The monomer–dimer gas on a two-dimensional net with coordination 3, 4 and 5

The infinite net has sites A, B and C in each cell (r₁,r₂). The bonds are A–A(1,0), A–B, B–B(1,0), B–C, B–C(0,−1), C–C(1,0) and their translates, where a bare letter means cell 0. Dimers cover bonds, no two sharing a site, with activity z = 1. Bound the pressure p = lim (ln Z)/N per site.

Bounds are rounded outwards (lower ones down, upper ones up). Gaps and percentages come from the printed numbers.

By Heilmann–Lieb the matching polynomial's roots are real, with squares x ≤ 4(5 − 1) = 16. So p is the mean of g(x) = ½ ln(1 + x), whose derivatives alternate in sign. By Godsil, ⟨xᵏ⟩ counts closed walks of length 2k on the tree of self-avoiding paths.

From A, the paths of 1, 2, … steps number 3, 8, 26, 80, 250, and the closed walks of 2, 4, … steps 3, 3² + 2×2 + 4 = 17, 3³ + 2×3×8 + 2×2² + 4² + 26 = 125, then 1071 and 10105.
From B, the paths of 1, 2, … steps number 5, 16, 48, 142, 432, and the closed walks of 2, 4, … steps 5, 5² + 2 + 2×4 + 2×3 = 41, 5³ + 2×5×16 + 2² + 2×4² + 2×3² + 48 = 387, then 3913 and 41255.
From C, the paths of 1, 2, … steps number 4, 14, 48, 142, 416, and the closed walks of 2, 4, … steps 4, 4² + 2×4 + 2×3 = 30, 4³ + 2×4×14 + 2×4² + 2×3² + 48 = 274, then 2744 and 28922.
With three rings of 4 bonds per cell, the mean first departs from that on the tree of all non-reversing paths at k = 4: 2584 − 8×3/3 = 2576.

For k = 0, 1, …, the moments mₖ = ⟨xᵏ⟩ begin 1, 4, 88/3, 262, 2576, 80282/3, 863758/3, 9519970/3. The means of (16 − x)xᵏ begin 12, 104/3, 622/3, 1616, 43366/3, 420754/3.

A Gauss, Radau or Lobatto rule replaces the spectrum by a few weighted nodes with the same moments up to order K, fixing none, one or both ends of x's range as nodes. The others are the roots of a polynomial that is orthogonal under the weight which vanishes at those ends. The rule integrates a Hermite interpolant of g, whose remainder has one sign, so rules with a node at 0 give lower bounds and the others upper bounds.
K = 1: Lobatto gives (3/4) g(0) + (1/4) g(16), so p ≥ 0.354.
   Gauss gives g(4), so p ≤ 0.805.
K = 2: Radau gives (5/11) g(0) + (6/11) g(22/3), so p ≥ 0.578.
   Radau gives (54/59) g(26/9) + (5/59) g(16) ≈ 0.622 + 0.120, so p ≤ 0.742.
K = 3: Lobatto gives 0.38773 g(0) + 0.57852 g(311/52) + (211/6252) g(16) ≈ 0 + 0.5621 + 0.0478, so p ≥ 0.609.
   Gauss, from the roots of 60x² − 651x + 844, gives 0.6818 g(1.505) + 0.3182 g(9.345) ≈ 0.313 + 0.372, so p ≤ 0.685.
K = 4: Radau, from the roots of 422x² − 5892x + 15567, gives 0.2812 g(0) + 0.5073 g(3.539) + 0.21153 g(10.423) ≈ 0 + 0.3837 + 0.2576, so p ≥ 0.641.
   Radau, from the roots of 2894x² − 27460x + 29327, gives 0.6203 g(1.227) + 0.36642 g(8.262) + 0.013232 g(16) ≈ 0.248 + 0.408 + 0.019, so p ≤ 0.675.
K = 5: Lobatto, from the roots of 29327x² − 373652x + 867637, gives 0.2549 g(0) + 0.4899 g(3.054) + 0.2501 g(9.687) + 0.005052 g(16) ≈ 0 + 0.343 + 0.296 + 0.007, so p ≥ 0.646.
   Gauss, from the roots of 13133x³ − 224688x² + 932823x − 581290, gives 0.4818 g(0.7541) + 0.3642 g(5.319) + 0.1540 g(11.04) ≈ 0.135 + 0.336 + 0.192, so p ≤ 0.663.
K = 6: Radau, from the roots of 290645x³ − 5893054x² + 33496419x − 46820749, gives 0.2039 g(0) + 0.41412 g(2.0822) + 0.26349 g(6.7760) + 0.11844 g(11.418) ≈ 0 + 0.23308 + 0.27021 + 0.14918, so p ≥ 0.6524.
   Radau, from the roots of 5308259x³ − 84504506x² + 317141509x − 170982051, gives 0.4452 g(0.6457) + 0.3694 g(4.732) + 0.1835 g(10.54) + 0.001905 g(16) ≈ 0.1109 + 0.3225 + 0.2244 + 0.0027, so p ≤ 0.6605.

Gaps are relative to the last row's midpoint, p ≈ 0.656, and some odd K are skipped.
K | p ≥ | p ≤ | gap/p
6 | 0.6524 | 0.6605 | 1.2%
7 | 0.6535 | 0.6577 | 0.64%
8 | 0.6550 | 0.6572 | 0.34%
10 | 0.65575 | 0.65631 | 0.085%
12 | 0.65592 | 0.65609 | 0.026%
14 | 0.655976 | 0.656020 | 0.0067%
15 | 0.655981 | 0.656006 | 0.0038%
These rules and 15 exact moments took 3 s. The Mayer series begins 2 − 22/3 + 131/3 − 322 ≈ −283.7, with growing terms. At K = 8, knowing only x ≤ 32 gives p ≤ 0.6575, and having no ceiling p ≤ 0.6577, which multiply the gap by 1.1 and 1.2.

The covered share of the sites is ρ = ⟨zx/(1 + zx)⟩. Its derivatives in x alternate too, and the rules without the top node are Padé approximants. These are the first few.
ρ ≤ 4z/(1 + 4z) = 0.8000
ρ ≥ 12z/(3 + 22z) = 0.4800
ρ ≤ (240z + 844z²)/(60 + 651z + 844z²) ≤ 0.6972
ρ ≥ (5064z + 33568z²)/(1266 + 17676z + 46701z²) ≥ 0.5885
ρ ≤ (157596z + 1540552z² + 1743870z³)/(39399 + 674064z + 2798469z² + 1743870z³) ≤ 0.6549
K = 15 gives 0.63231 ≤ ρ ≤ 0.63252. The Bethe approximation, which ignores rings, gives p ≈ 0.6549, and that lies 0.16% of p below the lower bound.